A moment hierarchy for spins 1/2 on a tube of 6 stacked squares

All 24 sites have spin s = 1/2. H = Σ J Sᵢ·Sⱼ over 44 bonds:
J = 1 on 1–2, 1–4, 1–5, 2–3, 2–6, 3–4, 3–7, 4–8, 5–6, 5–8, 5–9, 6–7, 6–10, 7–8, 7–11, 8–12, 9–10, 9–12, 9–13, 10–11, 10–14, 11–12, 11–15, 12–16, 13–14, 13–16, 13–17, 14–15, 14–18, 15–16, 15–19, 16–20, 17–18, 17–20, 17–21, 18–19, 18–22, 19–20, 19–23, 20–24, 21–22, 21–24, 22–23, 23–24
It has 1.7×10⁷ states and 16 site symmetries. Enclose its ground-state energy E₀.

Bounds are rounded outwards (lower ones down, upper ones up). Gaps and percentages come from the printed bounds.

Luttinger–Tisza. As a matrix, J + diag(μ) ⪰ 0 for μ = 3 on {1,2,3,4,21,22,23,24} and 4 on {5…20}. Then H + ½Σ μSᵢ² is a sum of squares, and E₀ ≥ −½Σ μ s(s+1) = −½(8×3×0.75 + 16×4×0.75) ≥ −33.000. With s² instead, unentangled states have ⟨H⟩ ≥ −11.000.

Or split H into solvable pieces and their symmetry images, and add up the minima. S(A) sums the spins on the sites A:
  0.5 S₅·S(1,6,8,9) ≥ −0.5×(1/2)×(2 + 1) = −0.75 [8 images]
  0.5 S₉·S(5,10,12,13) ≥ −0.5×(1/2)×(2 + 1) = −0.75 [8 images]
  0.5 S₁·S(2,4,5) ≥ −0.5×(1/2)×(3/2 + 1) = −0.625 [8 images]
Pairs in several pieces get their full J: 2×0.5 = 1 on 1–2, 1–5, 5–6, 5–9, 9–10, 9–13 (and pairs equivalent by symmetry). So E₀ ≥ −8×0.75 − 8×0.75 − 8×0.625 = −17. Luttinger–Tisza's optimum would make 0.5 S₅·S(1,6,8,9) ≈ −1.50, below its minimum.

Singlets on 1–5, 2–6, 3–7, 4–8, 9–13, 10–14, 11–15, 12–16, 17–21, 18–22, 19–23, 20–24 give E₀ ≤ −12×0.75 = −9.

Matrix-product states of spin 0 keeping 10, 30 and 100 multiplets (1 s) certify E₀ ≤ −15.717, −15.728 and −15.728. From below, minimize ⟨H⟩ over moments that obey ⟨O†O⟩ ≥ 0 for O in a growing span of operators, and two commutator conditions that any ground state meets. Quadratics are Sᵢ·Sⱼ, Sᵢ×Sⱼ and the symmetric traceless tensors SᵢᵃSⱼᵇ. Gaps are relative to the best trial energy, −15.728:
  the identity and the 24 spins, which is Luttinger–Tisza with the best μ (33 moments, <0.1 s): E₀ ≥ −33.000, gap 110%
  + quadratics on the 44 bonds (252 moments, 0.2 s): E₀ ≥ −16.262, gap 3.4%
  + quadratics on 112 pairs within distance 2 (1052 moments, 2 s): E₀ ≥ −16.085, gap 2.3%
  + quadratics on all 276 pairs (2379 moments, 20 s): E₀ ≥ −15.949, gap 1.4%
  + ⟨[H, Sᵢ·Sⱼ×Sₖ]⟩ = 0 (2379 moments, 19 s): E₀ ≥ −15.929, gap 1.3%
  + ⟨[O†, [H, O]]⟩ ≥ 0 (2379 moments, 54 s): E₀ ≥ −15.852, gap 0.79%
So −0.6605 ≤ E₀/24 ≤ −0.6553. Entanglement gains at least −11 + 15.728 = 4.728, and the enclosure's width, 0.124, is 2.6% of that.

The quadratics gain 17.051 in reaching −15.949. That bound falls to −16.034 (under 1% of the gain lost) without Sᵢ·Sⱼ, falls to −16.018 (under 1% of the gain lost) without Sᵢ×Sⱼ and falls to −15.952 (under 1% of the gain lost) without the tensors.

Uncertified mean ⟨Sᵢ·Sⱼ⟩ in the last relaxation (trial state in brackets), for 72 of the 276 pairs:
  distance 1: −0.412 (−0.413) on 8 pairs like 1–2, −0.361 (−0.355) on 8 pairs like 1–5, −0.357 (−0.359) on 8 pairs like 5–6, −0.322 (−0.312) on 8 pairs like 5–9, −0.366 (−0.366) on 8 pairs like 9–10, −0.329 (−0.322) on 4 pairs like 9–13
  distance 2: 0.227 (0.230) on 4 pairs like 1–3
  distance 3: −0.197 (−0.201) on 8 pairs like 1–7
  distance 4: 0.142 (0.144) on 8 pairs like 1–11
  distance 5: −0.108 (−0.112) on 8 pairs like 1–15
The pieces' gap of 8.1% arises as the trial state's unrounded correlations give 0.5 S₅·S(1,6,8,9) ≈ −0.69 against −0.75, 0.5 S₉·S(5,10,12,13) ≈ −0.68 against −0.75 and 0.5 S₁·S(2,4,5) ≈ −0.59 against −0.625.

With ⟨H⟩ at most the trial energy, quadratics and commutators certify that in any ground state ⟨Sᵢ·Sⱼ⟩, averaged over the 8 pairs like 5–9, is in [−0.363, −0.259], below the unentangled limit −0.25. Likewise S(S+1) ≤ 0.8, so the total spin is 0. As no loop is frustrated, Lieb–Mattis agrees.